Order of two Bloch levels at M in a tetragonal lattice with space group P4₂/m

A particle in the infinite continuum has H = −∇² + V, with

V = 0.4 C₁ + 0.4 C₂ + 0.6 C₃
C₁ = cos x cos z − cos y cos z
C₂ = cos x cos 2z + cos y cos 2z
C₃ = sin x sin y cos z

The coordinates are the phases bᵢ·r of the cell's reciprocal basis, so ∇² = ∂x² + ∂y² + 0.25∂z², with energies in units of ħ²b₁²/2m. Reciprocal vectors G = (h, j, l) have integer entries, and |G|² = h² + j² + 0.25l².

At Bloch vector k = (1/2, 1/2, 0), sector A is even under (x, y, z) → (y, −x, −z + π) and (x, y, −z). Sector B is even under (x, y, −z), and odd under (−y, x, z + π). Bound their lowest levels, E_A and E_B, and Δ = E_B − E_A.

Bounds are rounded outwards (lower ones down, upper ones up). Percentages and bounds on Δ come from the printed numbers.

Term by term V ≥ −(0.4×2 + 0.4×2 + 0.6×1) = −2.2, and subdividing the cell proves V ≥ v = −1.01.

Sector A has symmetrized waves of kinetic energy 0.5, 0.75, 1.5, …, of which 17 are needed.

function | kinetic energy t | mean square
f₁ = cos(x/2) cos(y/2) | 0.5 | 1/4
f₂ = sin(x/2) sin(y/2) cos z | 0.75 | 1/8
f₃ = cos(x/2) cos(y/2) cos 2z | 1.5 | 1/8
f₄ = cos(3x/2 + y/2) + cos(x/2 − 3y/2) | 2.5 | 1
f₅ = cos(3x/2 − y/2) + cos(x/2 + 3y/2) | 2.5 | 1
f₆ = cos(3x/2 + y/2) cos z − cos(x/2 − 3y/2) cos z | 2.75 | 1/2
f₇ = cos(3x/2 − y/2) cos z − cos(x/2 + 3y/2) cos z | 2.75 | 1/2
f₈ = sin(x/2) sin(y/2) cos 3z | 2.75 | 1/8
f₉ = cos(3x/2 + y/2) cos 2z + cos(x/2 − 3y/2) cos 2z | 3.5 | 1/2
f₁₀ = cos(3x/2 − y/2) cos 2z + cos(x/2 + 3y/2) cos 2z | 3.5 | 1/2
f₁₁ = cos(x/2) cos(y/2) cos 4z | 4.5 | 1/8
f₁₂ = sin(3x/2) sin(3y/2) cos z | 4.75 | 1/8
f₁₃ = cos(3x/2 + y/2) cos 3z − cos(x/2 − 3y/2) cos 3z | 4.75 | 1/2
f₁₄ = cos(3x/2 − y/2) cos 3z − cos(x/2 + 3y/2) cos 3z | 4.75 | 1/2
f₁₅ = cos(3x/2 + y/2) cos 4z + cos(x/2 − 3y/2) cos 4z | 6.5 | 1/2
f₁₆ = cos(3x/2 − y/2) cos 4z + cos(x/2 + 3y/2) cos 4z | 6.5 | 1/2
f₁₇ = sin(3x/2) sin(3y/2) cos 3z | 6.75 | 1/8

C₁f₁ = (1/4) f₆ + (1/4) f₇
C₂f₁ = f₃ + (1/4) f₉ + (1/4) f₁₀
C₃f₁ = (1/4) f₂ − (1/8) f₆ + (1/8) f₇ + (1/4) f₁₂
Vf₁ = 0.15 f₂ + 0.4 f₃ + 0.025 f₆ + 0.175 f₇ + 0.1 f₉ + 0.1 f₁₀ + 0.15 f₁₂
C₁f₃ = (1/8) f₆ + (1/8) f₇ + (1/8) f₁₃ + (1/8) f₁₄
C₂f₃ = (1/2) f₁ + (1/8) f₄ + (1/8) f₅ + (1/2) f₁₁ + (1/8) f₁₅ + (1/8) f₁₆
C₃f₃ = (1/8) f₂ − (1/16) f₆ + (1/16) f₇ + (1/8) f₈ + (1/8) f₁₂ − (1/16) f₁₃ + (1/16) f₁₄ + (1/8) f₁₇
Vf₃ = 0.2 f₁ + 0.075 f₂ + 0.05 f₄ + 0.05 f₅ + 0.0125 f₆ + 0.0875 f₇ + 0.075 f₈ + 0.2 f₁₁ + 0.075 f₁₂ + 0.0125 f₁₃ + 0.0875 f₁₄ + 0.05 f₁₅ + 0.05 f₁₆ + 0.075 f₁₇

So f₁ has energy θ = 0.5, and squared couplings (after normalization) w₂ = 0.15²/2 = 0.01125, w₃ = 0.4²/2 = 0.08, w₆ = 0.025²×2 = 0.00125, w₇ = 0.175²×2 = 0.06125, w₉ = 0.1²×2 = 0.02, w₁₀ = 0.1²×2 = 0.02 and w₁₂ = 0.15²/2 = 0.01125. Orthogonal to f₁ and f₃, H ≥ t + v ≥ 0.75 − 1.01 = −0.26. So E = −0.277 is a lower bound if the Schur complement of H − E on f₁ and f₃ is nonnegative. Each other function lowers that by at most the product of its couplings over t + v − E, which leaves 1/4 × [[a, b], [b, c]], with
a = 0.777 − 0.01125/0.017 − 0.0625/2.017 − 0.04/2.767 − 0.01125/4.017 ≥ 0.0669
c = 0.8885 − 0.0028125/0.017 − 0.02/1.767 − 0.0184375/2.017 − 0.02/3.767 − 0.0184375/4.017 − 0.01/5.767 − 0.0028125/6.017 ≥ 0.6904
|b| = |0.2 − 0.005625/0.017 − 0.03125/2.017 − 0.005625/4.017| ≤ 0.1478
As a > 0 and ac ≥ b², E_A ≥ −0.277. From above, f₁ + u f₃ has energy (0.5 + 0.4 u + 0.75 u²)/(1 + 0.5 u²), and u = −0.37 gives E_A ≤ 0.426.

Sector B starts at t = 0.5, 0.75, 1.5, …, of which 17 are needed.

function | t | mean square
g₁ = sin(x/2) sin(y/2) | 0.5 | 1/4
g₂ = cos(x/2) cos(y/2) cos z | 0.75 | 1/8
g₃ = sin(x/2) sin(y/2) cos 2z | 1.5 | 1/8
g₄ = cos(3x/2 + y/2) − cos(x/2 − 3y/2) | 2.5 | 1
g₅ = cos(3x/2 − y/2) − cos(x/2 + 3y/2) | 2.5 | 1
g₆ = cos(3x/2 + y/2) cos z + cos(x/2 − 3y/2) cos z | 2.75 | 1/2
g₇ = cos(3x/2 − y/2) cos z + cos(x/2 + 3y/2) cos z | 2.75 | 1/2
g₈ = cos(x/2) cos(y/2) cos 3z | 2.75 | 1/8
g₉ = cos(3x/2 + y/2) cos 2z − cos(x/2 − 3y/2) cos 2z | 3.5 | 1/2
g₁₀ = cos(3x/2 − y/2) cos 2z − cos(x/2 + 3y/2) cos 2z | 3.5 | 1/2
g₁₁ = sin(x/2) sin(y/2) cos 4z | 4.5 | 1/8
g₁₂ = cos(3x/2) cos(3y/2) cos z | 4.75 | 1/8
g₁₃ = cos(3x/2 + y/2) cos 3z + cos(x/2 − 3y/2) cos 3z | 4.75 | 1/2
g₁₄ = cos(3x/2 − y/2) cos 3z + cos(x/2 + 3y/2) cos 3z | 4.75 | 1/2
g₁₅ = cos(3x/2 + y/2) cos 4z − cos(x/2 − 3y/2) cos 4z | 6.5 | 1/2
g₁₆ = cos(3x/2 − y/2) cos 4z − cos(x/2 + 3y/2) cos 4z | 6.5 | 1/2
g₁₇ = cos(3x/2) cos(3y/2) cos 3z | 6.75 | 1/8

C₁g₁ = −(1/4) g₆ + (1/4) g₇
C₂g₁ = −g₃ − (1/4) g₉ + (1/4) g₁₀
C₃g₁ = (1/4) g₂ − (1/8) g₆ − (1/8) g₇ + (1/4) g₁₂
Vg₁ = 0.15 g₂ − 0.4 g₃ − 0.175 g₆ + 0.025 g₇ − 0.1 g₉ + 0.1 g₁₀ + 0.15 g₁₂
C₁g₃ = −(1/8) g₆ + (1/8) g₇ − (1/8) g₁₃ + (1/8) g₁₄
C₂g₃ = −(1/2) g₁ − (1/8) g₄ + (1/8) g₅ − (1/2) g₁₁ − (1/8) g₁₅ + (1/8) g₁₆
C₃g₃ = (1/8) g₂ − (1/16) g₆ − (1/16) g₇ + (1/8) g₈ + (1/8) g₁₂ − (1/16) g₁₃ − (1/16) g₁₄ + (1/8) g₁₇
Vg₃ = −0.2 g₁ + 0.075 g₂ − 0.05 g₄ + 0.05 g₅ − 0.0875 g₆ + 0.0125 g₇ + 0.075 g₈ − 0.2 g₁₁ + 0.075 g₁₂ − 0.0875 g₁₃ + 0.0125 g₁₄ − 0.05 g₁₅ + 0.05 g₁₆ + 0.075 g₁₇

Here θ = 0.5, and w₂ = 0.15²/2 = 0.01125, w₃ = 0.4²/2 = 0.08, w₆ = 0.175²×2 = 0.06125, w₇ = 0.025²×2 = 0.00125, w₉ = 0.1²×2 = 0.02, w₁₀ = 0.1²×2 = 0.02 and w₁₂ = 0.15²/2 = 0.01125. Keeping g₁ and g₃, with E = −0.285 below 0.75 − 1.01:
a = 0.785 − 0.01125/0.025 − 0.0625/2.025 − 0.04/2.775 − 0.01125/4.025 ≥ 0.2869
c = 0.8925 − 0.0028125/0.025 − 0.02/1.775 − 0.0184375/2.025 − 0.02/3.775 − 0.0184375/4.025 − 0.01/5.775 − 0.0028125/6.025 ≥ 0.7475
|b| = |−0.2 − 0.005625/0.025 − 0.03125/2.025 − 0.005625/4.025| ≤ 0.4419
As a > 0 and ac ≥ b², E_B ≥ −0.285. From above, g₁ + u g₃ has energy (0.5 − 0.4 u + 0.75 u²)/(1 + 0.5 u²), and u = 0.37 gives E_B ≤ 0.426.

So far −0.711 ≤ Δ ≤ 0.703, which leaves the order open. Now let P project on a sector's n functions of least kinetic energy, listed above or not. Ritz's upper bound ignores the rest. Schur's lower bound keeps the couplings to them, but lowers V to −1.01 among them. Aronszajn's lowers W = V + 1.01 ≥ 0 to WP(PWP)⁻¹PW, and also bounds the second level, which Temple's inequality needs.

sector | n | Ritz (upper) | Schur | Aronszajn | Temple | (upper − best lower)/splitting | time
A | 1 | 0.50 | −0.28 | −0.27 | no bound | 1.4×10⁴% | 5 ms
A | 3 | 0.382 | 0.317 | 0.324 | −0.820 | 1070% | 5 ms
A | 8 | 0.364 | 0.329 | 0.331 | −0.190 | 609% | 5 ms
A | 20 | 0.33958 | 0.33921 | 0.33922 | 0.32657 | 6.6% | 7 ms
A | 45 | 0.3392676 | 0.3392654 | 0.3392654 | 0.3391220 | 0.041% | 11 ms
A | 102 | 0.33926561 | 0.33926560 | 0.33926560 | 0.33926519 | 0.00018% | 24 ms
B | 1 | 0.50 | −0.28 | −0.27 | no bound | 1.4×10⁴% | 5 ms
B | 3 | 0.399 | 0.312 | 0.322 | 0.051 | 1421% | 5 ms
B | 8 | 0.359 | 0.339 | 0.340 | 0.262 | 351% | 5 ms
B | 20 | 0.34512 | 0.34461 | 0.34463 | 0.33948 | 9.0% | 6 ms
B | 45 | 0.3446875 | 0.3446842 | 0.3446843 | 0.3446175 | 0.059% | 10 ms
B | 102 | 0.34468456 | 0.34468454 | 0.34468454 | 0.34468440 | 0.00037% | 24 ms

Hence 0.00541893 ≤ Δ ≤ 0.00541896, and A is lower. Among all the levels at this k (uncertified), E_A is band 3 and E_B is band 4.

First-order perturbation theory gives Δ = 0, missing the splitting. Second order gives 0.5 − 0.01125/0.25 − 0.08/1 − 0.0625/2.25 − 0.04/3 − 0.01125/4.25 ≈ 0.33124 for A, which is provably too low, by about 148% of |Δ|. For B it gives 0.5 − 0.01125/0.25 − 0.08/1 − 0.0625/2.25 − 0.04/3 − 0.01125/4.25 ≈ 0.33124, which is provably too low, by about 248% of |Δ|.

Against E_A ≈ 0.3393, at n = 8 the Ritz value, 0.3633, is 0.0240 too high and the Schur bound, 0.3291, is 0.0102 too low. The omitted part of the state has mean kinetic energy 3.7 and mean potential −0.1 (uncertified), where the bound assumes −1.01. Giving every omitted function the least of their kinetic energies, 3.5, makes the Schur bound 0.3257, which multiplies its error by 1.3. Using the floor −2.2 instead makes the Schur bound 0.2924, which multiplies its error by 4.6.